Bounds on the spread of a 7σ hole in SbP

SbP has a bond of 2.20 Å, with z pointing from Sb to P. Ĥ is the Coulomb Hamiltonian of 10 electrons (28 more are frozen) in 8 orbitals: 7σ² 8σ² 9σ² 4π⁴ of Hartree–Fock (RHF) in def2-TZVP (whose core potential replaces a further 28 electrons, not counted in the labels), and the span of their 3 most occupied MP2 natural virtuals. Its rounded integrals define a finite-basis problem, not the continuum one. Energies are in eV, with totals counted from E(RHF) = −579.994 Eh. The Fock levels are 7σ −22.27, 8σ −15.77, 9σ −9.92, 4π −8.89, 5π 1.25 and 10σ 7.76. Percentages are uncertified weights of vectors in excitations i → a of the RHF determinant (only the largest are listed).

ψ is the lowest of 328 ¹A₁ states (in C₂v). An electron is suddenly removed from 7σ. Bound the probability F(t) that the ion is left less than t above ψ, from k Lanczos steps on the normalized hole state. Their diagonal and off-diagonal elements a_k and b_k are fixed by its first 2k energy moments (ψ comes from an untimed, verified diagonalization). Bounds are rounded outwards. Widths are taken from the printed bounds; other table entries, intermediate steps and diagnostics use unrounded values.

The 7σ spin orbital has occupation 0.9959, and its hole spreads over 616 ²A₁ states with mean a₁ = 22.304, against Koopmans' 22.27. The variance, b₁² = 4.197², is 40% 8σ 4π → 5π, 13% 8σ 9σ → 10σ and 13% 7σ 8σ → 10σ. By Cantelli, F(14) ≤ 4.197²/(4.197² + 8.304²) ≈ 0.204 and F(38) ≥ 15.696²/(4.197² + 15.696²) ≈ 0.933.

With a₂ = 27.361 and b₂ = 9.404, the orthonormal polynomials at t = 26 are p₁ = 3.696/4.197 = 0.8806 and p₂ = (−1.361×0.8806 − 4.197)/9.404 = −0.5737. So a line at 26 can hold at most 1/(1 + 0.8806² + 0.5737²) ≈ 0.476. It does so when the Lanczos matrix is extended to 3×3 with the diagonal element 26 − 9.404×0.8806/(−0.5737) ≈ 40.4, which gives the rounded weights 0.5175 at 18.6, 0.4752 at 26 and 0.0073 at 45.5. By the Chebyshev–Markov–Stieltjes inequalities, its weight below t, without and with that line, encloses the true one: F(26) is in [0.517, 0.993]. No gap is needed.

The chain goes on with (a, b) = (33.7, 11.7), (38.1, 16.6), …, and 32 steps take 6 ms. The table bounds F(t), and its last row the most that any cell of a fine partition of the energy axis can hold:
t | k = 1 | k = 2 | k = 4 | k = 8 | k = 16 | k = 32
14 | [0, 0.204] | [0, 0.096] | [0, 0.052] | [0.001, 0.024] | [0.002, 0.007] | [0.002, 0.003]
18 | [0, 0.488] | [0, 0.420] | [0.002, 0.386] | [0.011, 0.344] | [0.079, 0.280] | [0.189, 0.209]
20 | [0, 0.769] | [0, 0.769] | [0.048, 0.620] | [0.143, 0.482] | [0.203, 0.383] | [0.277, 0.299]
22 | [0, 0.995] | [0.071, 0.927] | [0.148, 0.860] | [0.233, 0.742] | [0.270, 0.653] | [0.293, 0.587]
24 | [0.140, 1] | [0.310, 0.973] | [0.341, 0.961] | [0.411, 0.934] | [0.522, 0.894] | [0.612, 0.848]
26 | [0.436, 1] | [0.517, 0.993] | [0.600, 0.981] | [0.706, 0.963] | [0.775, 0.941] | [0.836, 0.910]
30 | [0.770, 1] | [0.770, 1] | [0.852, 0.995] | [0.893, 0.988] | [0.921, 0.979] | [0.937, 0.962]
38 | [0.933, 1] | [0.965, 1] | [0.973, 1] | [0.979, 0.999] | [0.984, 0.997] | [0.988, 0.995]
any one line | ≤ 1 | ≤ 0.88 | ≤ 0.73 | ≤ 0.61 | ≤ 0.49 | ≤ 0.32

Diagonalization (uncertified) finds the main lines 0.18 at 17.19 (42% 8σ 4π → 5π), 0.15 at 21.97 (42% 4π³ → 5π 10σ), 0.11 at 22.47 (44% 4π³ → 5π 10σ) and 0.15 at 24.13 (19% 9σ² 4π → 5π 10σ). The widest interval left, at t = 22, is 0.03 eV from the line at 21.97. At k = 16, the moments prove that no state of the ion holds half of the 7σ hole, so the orbital picture fails for it.

For each hole, the same bounds on F at a window's two ends bound the weight in it:
hole | occupation | a₁ | b₁ | k | heaviest Ritz line | window | weight in it
7σ | 0.996 | 22.30 | 4.20 | 32 | 0.298 at 22.27 | 20 to 24 | [0.313, 0.570]
8σ | 0.993 | 15.88 | 4.33 | 32 | 0.561 at 14.38 | 12 to 16 | [0.723, 0.728]
9σ | 0.984 | 10.17 | 3.62 | 32 | 0.942 at 9.42 | 7 to 11 | [0.942, 0.943]
4π | 0.951 | 9.56 | 2.55 | 32 | 0.975 at 9.20 | 7 to 11 | [0.974, 0.975]